Ground-state bootstrap of three coupled Kerr oscillators with two-photon driving

Bosonic modes a, b and c have, with no cut-off on the number of quanta,
  H = a†²a² + 2a†a − 2(a†² + a²) + b†²b² + 2b†b − 2(b†² + b²) + c†²c² + 2c†c − 2(c†² + c²) − 0.5(a†b + b†a) − 0.5(a†c + c†a).
Bound its lowest eigenvalue E₀ on both sides.

Bounds, including derived ones, are rounded outwards (lower ones down, upper ones up). Widths and growth factors come from the printed numbers.

Means are taken in a ground state, averaged over (a, b, c) → (−a, −b, −c), (b, c) → (c, b) and complex conjugation, so they are real. The equations of motion are
  [a, H] = 2a†a² − 4a† + 2a − 0.5b − 0.5c
  [b, H] = 2b†b² − 0.5a − 4b† + 2b
  [c, H] = 2c†c² − 0.5a − 4c† + 2c
Stationarity, ⟨[O, H]⟩ = 0, gives
  O = a²: 4⟨a†a³⟩ + 6⟨a²⟩ − 8⟨a†a⟩ − ⟨ab⟩ − ⟨ac⟩ − 4 = 0
  O = a†b: −2⟨a†b†a²⟩ + 2⟨b†²ab⟩ − 0.5⟨a†a⟩ + 0.5⟨b†b⟩ + 0.5⟨c†b⟩ = 0
  O = ab: 2⟨a†a²b⟩ + 2⟨b†ab²⟩ − 0.5⟨a²⟩ + 4⟨ab⟩ − 8⟨b†a⟩ − 0.5⟨b²⟩ − 0.5⟨bc⟩ = 0
  O = b²: 4⟨b†b³⟩ − ⟨ab⟩ + 6⟨b²⟩ − 8⟨b†b⟩ − 4 = 0
  O = c²: 4⟨c†c³⟩ − ⟨ac⟩ + 6⟨c²⟩ − 8⟨c†c⟩ − 4 = 0
No operator lowers the ground energy, so ⟨O†[H, O]⟩ ≥ 0:
  O = a: −2⟨a†²a²⟩ + 4⟨a²⟩ − 2⟨a†a⟩ + 0.5⟨b†a⟩ + 0.5⟨c†a⟩ ≥ 0
  O = a†: 2⟨a†²a²⟩ − 4⟨a²⟩ + 6⟨a†a⟩ − 0.5⟨b†a⟩ − 0.5⟨c†a⟩ + 2 ≥ 0
  O = b: −2⟨b†²b²⟩ + 0.5⟨b†a⟩ + 4⟨b²⟩ − 2⟨b†b⟩ ≥ 0
  O = b†: 2⟨b†²b²⟩ − 0.5⟨b†a⟩ − 4⟨b²⟩ + 6⟨b†b⟩ + 2 ≥ 0
  O = a†a: 8⟨a²⟩ + 0.5⟨b†a⟩ + 0.5⟨c†a⟩ ≥ 0
  O = a†b: 2⟨a†²b†a²b⟩ − 2⟨a†b†²ab²⟩ + 0.5⟨a†b†a²⟩ − 4⟨b†a²b⟩ + 4⟨a†ab²⟩ + 4⟨a†b†ab⟩ − 0.5⟨b†²ab⟩ − 0.5⟨b†c†ab⟩ − 2⟨b†²b²⟩ + 0.5⟨b†a⟩ + 4⟨b²⟩ ≥ 0

For a short certificate, H equals −6.5 + Σ v†Gv, where the positive pivots of G's Gaussian elimination show that it is a sum of squares:
  v = (c², b², a², 1), G = [1, 0, 0, −1.3; 0, 1, 0, −1.3; 0, 0, 1, −1.44; −1.3, −1.3, −1.44, 5.49], pivots ≈ 1.0, 1.0, 1.0, 0.036
    v†Gv = a†²a² + b†²b² + c†²c² − 1.44(a†² + a²) − 1.3(b†² + b²) − 1.3(c†² + c²) + 5.49
  v = (c, b, a, c†, b†, a†), G = [1.64, −0.07, −0.63, −0.7, 0, −0.03; −0.07, 1.64, −0.63, 0, −0.7, −0.03; −0.63, −0.63, 1.71, 0.03, 0.03, −0.56; −0.7, 0, 0.03, 0.36, 0.07, 0.13; 0, −0.7, 0.03, 0.07, 0.36, 0.13; −0.03, −0.03, −0.56, 0.13, 0.13, 0.29], pivots ≈ 1.6, 1.6, 1.2, 0.0084, 0.0055, 0.0018
    v†Gv = −0.56(a†² + a²) + 2a†a − 0.5(a†b + b†a) − 0.5(a†c + c†a) − 0.7(b†² + b²) + 2b†b − 0.7(c†² + c²) + 2c†c + 1.01
So E₀ ≥ −6.5.

By themselves, squares O†O with O above degree 2 add nothing, since their leading terms can't cancel. They count in the rows that impose both ⟨O†O⟩ ≥ 0 and ⟨O†[H, O]⟩ ≥ 0. The table has the least and greatest ⟨H⟩ that the constraints allow, for all O up to a degree, from exactly checked semidefinite duals. The width between them is relative to 0.388, the best upper bound's gain over the best coherent state, whose energy is about −5.366.

constraints | free moments | lower | upper | width | seconds
squares only | 46 | −6.430 | none | — | 0.09
both, degree 2 | 81 | −6.428 | −3.562 | 7.4 | 0.3
both, degree 3 | 272 | −5.769 | −5.492 | 0.71 | 11

A trial state with 18 oscillator states a mode gives E₀ ≤ −5.754. With constraints left out at degree 3, each bound's distance from the opposite end of the best interval, [−5.769, −5.754], grows by the factor in brackets:

restriction | lower | upper
O above degree 2 only annihilates | −6.169 (×28) | −4.076 (×6.1)
O above degree 2 has at most one creation operator | −5.804 (×3.3) | −4.686 (×3.9)
no O above degree 2 mixes modes | −5.857 (×6.9) | −4.984 (×2.8)
⟨O†[H, O]⟩ ≥ 0 only to degree 2, stationarity kept | −5.769 (×1.0) | −4.804 (×3.5)
⟨O†O⟩ only to degree 2 | −5.952 (×13) | −5.013 (×2.7)

With ⟨H⟩ at most the trial state's energy, the constraints bound other means, beside uncertified values.

mean of | certified at degree 3 | an optimum with squares only
a†a | [1.174, 1.267] | 1.14
b†b | [0.967, 1.035] | 0.97
a†²a² | [1.86, 1.99] | 2.07
a†² + a² | [2.68, 2.79] | 2.88
a†b + b†a | [1.95, 2.18] | 1.90
a†b† + ab | [2.02, 2.23] | 2.09
a†b†ab | [1.24, 1.38] | 1.65

The best coherent state, rounded to a = −1.2, b = −1.1 and c = −1.1, gives E₀ ≤ −5.358. The ratio ⟨a†²a²⟩/⟨a†a⟩² is in [1.15, 1.45], so the quanta are bunched. The variance of i(a† − a) is in [0.55, 0.86], below the vacuum's 1.